Rydberg blockade on a triangulated polyhedron with 12 vertices, at detuning Δ = 3

Among 12 atoms, the blockaded pairs are the path 1–2–…–12, 1–3, 1–11, 1–12, 2–4, 2–5, 2–11, 3–6, 3–12, 4–6, 5–8, 5–9, 5–11, 6–8, 6–12, 7–10, 7–12, 8–10, 9–11, 10–12. No such pair may be doubly excited. In units of half the Rabi frequency, H = −Σ σˣᵢ − Δk on the allowed configurations, where k counts excited atoms and Δ = 3. Bound the lowest energy E₀.

Bounds, including those on Hψ/ψ, ⟨k⟩ and the cliques' levels, are rounded outwards (lower ones down, upper ones up). Widths come from the printed bounds.

Keeping the blockade only inside the cliques {1,3,12}, {2,4,5}, {6,7,8}, {9,10,11} enlarges the space, which can only lower the energy. Each clique is then a superatom whose drive grows as √size, with lowest level −(3 + √(9 + 4×3))/2 > −3.792, so E₀ ≥ −4×3.792 = −15.168.

Off-diagonal elements are ≤ 0, so E₀ ≥ min Hψ/ψ for any ψ > 0 (Barta). The N(k) configurations with k excitations leave at most F(k) atoms free to be excited. Take ψ = 1.26ᵏ. Then Hψ/ψ (last column) is lowest for an excited set that leaves the most free:
k | N | such a set | its free atoms | F | −k/1.26 − 3k − 1.26F ≥
0 | 1 | {} | {1…12} | 12 | −15.12
1 | 12 | {1} | {4…10} | 7 | −12.62
2 | 36 | {1,4} | {7,8,9,10} | 4 | −12.63
3 | 24 | {1,4,7} | {9} | 1 | −12.65
4 | 1 | {1,4,7,9} | {} | 0 | −15.18
So this ψ gives E₀ ≥ −15.18. From above, ψ = 17ᵏ weights the rows by N×289ᵏ, mostly k = 3 (7.66%) and k = 4 (92.30%). The unrounded weights give ⟨k⟩ ≥ 3.922, so E₀ ≤ −(3 + 2/17)⟨k⟩ ≤ −12.22.

Now let ψ be any function of k. Barta gives E₀ ≥ −13.55 if every ratio r(k) = ψ(k+1)/ψ(k) has F(k)r(k) ≤ 13.55 − 3k − k/r(k−1). Rounding each down:
  r(0) = 13.55/12 → 1.129
  r(1) = (13.55 − 3 − 1/1.129)/7 → 1.38
  r(2) = (13.55 − 6 − 2/1.38)/4 → 1.525
  r(3) = (13.55 − 9 − 3/1.525)/1 → 2.582
and finally 13.55 − 12 − 4/2.582 ≈ 0.00081 ≥ 0. This is a tridiagonal eigenproblem with squared off-diagonals (k+1)F(k) = 12, 14, 12, 4. Rayleigh's upper bound replaces F(k) by its mean (k+1)N(k+1)/N(k), giving 12, 2²×36/12 ≈ 12.0, 3²×24/36 ≈ 6.00, 4²×1/24 ≈ 0.667.

Or each excited atom brings its own factor:
atoms | neighbours | factor | true occupation ≈
1, 4, 7, 9 | 1: {2,3,11,12} | 2.23 | 0.91
2, 3, 8, 10 | 2: {1,3,4,5,11} | 0.71 | 0.001
5, 6, 11, 12 | 5: {2,4,6,8,9,11} | 0.5 | 0.001
Of the 74 configurations, none is worse than the first of these three:
  {3,5,10} excited, none free: −9 − 2/0.71 − 1/0.5 ≥ −13.817
  {1,4,7,9} excited, none free: −12 − 4/2.23 ≥ −13.794
  none excited, all free: −4×2.23 − 4×0.71 − 4×0.5 ≥ −13.760
So E₀ ≥ −13.817, against −15.18 with one factor.

Barta's and Rayleigh's bounds, each optimized separately, with parameters counted after symmetry and widths relative to the 1.228951 that driving provably gains below −12:
  ψ(k), from the two tridiagonal eigenvalues (4 parameters): [−13.5492, −12.3190], 100%
  a factor per excited atom (3 parameters): [−13.7923, −13.2278], 46%
  × a function of k (6 parameters): [−13.2786, −13.2286], 4.1%
  × a factor per free atom (9 parameters): [−13.2363, −13.2288], 0.61%
  × second-neighbour pair factors (14 parameters): [−13.229013, −13.228951], 0.0050%
  eigenvector (all 74 configurations): [−13.228952, −13.228951]

Eigenvectors also give E₀ ≥ −12.3261 at Δ = 2.75 and −14.1451 at 3.25. By concavity in Δ, the ground state's ⟨k⟩ lies between 4(13.228951 − 12.3261) = 3.611404 and 4(14.1451 − 13.228951) = 3.664596. So a measurement finds the one maximum independent set with probability ≥ ⟨k⟩ − 3 ≥ 0.611404 (numerically 0.69).